A random-field ferromagnet on the triangular lattice, repeating every 16 sites

The infinite triangular lattice consists of the integer points (x, y), with metric R² = x² + xy + y². Spins σ = ±1 have H = −Σ J σσ′ − Σ η σ, with bonds on the pairs at R² = 1. The couplings have periods (4,0) and (0,4). Counting x from 0 along each row, the rows y = 0 to 3 of a cell are abcd, efgh, ijkl, mnop. Two letters name a bond, which may cross into the next cell. Unless listed, J = 1 and η = 0.

Sample 1: η = 3 on n; η = −5 on f; η = 5 on o; η = −6 on p; η = 6 on a.
Sample 2: η = −1 on m; η = −2 on h; η = 2 on b, g; η = −3 on e; η = 3 on j; η = −4 on p; η = −5 on n; η = 5 on c, f; η = −6 on o; η = 6 on a.
Sample 3: η = −1 on f; η = −4 on c, o; η = 6 on l.
Sample 4: η = −1 on e; η = 1 on f, n; η = −2 on j; η = 2 on d; η = −3 on m; η = 3 on g, l; η = −4 on b, h, k; η = 4 on i; η = −6 on c, o; η = 6 on p.

Bound each sample's ground-state energy per cell, E₀, over all configurations of the infinite lattice.

Per cell, E = −S + 2W, where S is the sum of the strengths |J| and |η|, and W is that sum over the broken (positive) terms. A path of bonds between opposite fields, written [a…b], must break a bond or an end's field. If such paths are weighted so that those through each term add to at most its strength, their total weight is at most W. Those tried here repeat no letter and have at most 6 terms.

Sample 1 has S = 73. Its shortest candidate has 3 terms ([op]), and the best weights give W ≥ 1. Breaking op in every cell would pay for it, but gives [aef] no break. Allowing up to 4, 5 terms (13, 78 candidates) gives 8, 11.
The certificate puts weight 1 on [op], [aef], [amp], [adp], [fjn], [fbo], [fco], [olp], [ahgf], [nbcp], [nmip]. So E₀ ≥ −73 + 2·11 = −51.
Setting σ = +1 on the whole cell breaks f, p (a single letter is a field), so W = 11 and E₀ = −51. The shortest paths proved 9.1% of W.

Sample 2 has S = 92. Its shortest candidates have 3 terms ([ae], [ah], [am], [an], [be], [bn], [bo], [co], [cp], [ef], [gh], [jm], [jn]), and the best weights give W ≥ 11. Breaking ae, ah, an, co, cp, ef, gh, jn, b, m in every cell would pay for these, but gives [amn] no break. Allowing up to 4, 5 terms (85, 426 candidates) gives 18, 20.
The certificate puts weight 1 on [ae], [an], [ah], [bn], [bo], [co], [ef], [jn], [amn], [cpo], [cdp], [ebf], [fjm], [fip], [gko], [jkn], [admp], [cgdh], [ghlo], [jilp]. So E₀ ≥ −92 + 2·20 = −52.
Setting σ = +1 only on a, b, c, f, g, j breaks ad, ae, ah, am, an, be, bn, bo, cd, co, cp, dg, ef, fi, gh, gk, ij, jk, jm, jn, so W = 20 and E₀ = −52. The shortest paths proved 55% of W. A ground state can break terms with spare strength only at zero density, and here these are ab, bc, cf, eh, ei, el, fg, gj, hk, im, kl, no, a, c, f, o.

Sample 3 has S = 63. Its shortest candidate has 3 terms ([lo]), and the best weights give W ≥ 1. Breaking lo in every cell would pay for it, but gives [cpl] no break. Allowing up to 4, 5 terms (7, 36 candidates) gives 4, 6.
The certificate puts weight 1 on [lo], [cpl], [fel], [lko], [cdhl], [lipo]. So E₀ ≥ −63 + 2·6 = −51.
Setting σ = −1 on the whole cell breaks l, so W = 6 and E₀ = −51. The shortest paths proved 17% of W.

Sample 4 has S = 98. Its shortest candidates have 3 terms ([bf], [bn], [cd], [cf], [cg], [cp], [dh], [dm], [ef], [ei], [el], [fj], [gh], [gj], [gk], [hl], [ij], [im], [jn], [kl], [kn], [lo], [mn], [mp], [no], [op]), and the best weights give W ≥ 16. Breaking cp, hl, ij, im, kl, lo, mp, op, d, e, f, g, n in every cell would pay for these, but gives [bfi] no break. Allowing up to 4 terms (138 candidates) gives 19.
The certificate puts weight 1 on [bn], [cg], [cp], [cf], [dh], [dm], [gk], [gh], [hl], [im], [ij], [kl], [lo], [mp], [op], [bfi], [bei], [cdp], [elp]. So E₀ ≥ −98 + 2·19 = −60.
Setting σ = +1 only on i, l, p breaks cp, dp, ei, el, fi, hl, ij, im, kl, lo, mp, op, d, f, g, n, so W = 19 and E₀ = −60. The shortest paths proved 84% of W.

All this took 0.2 s, with the cell's paths already listed.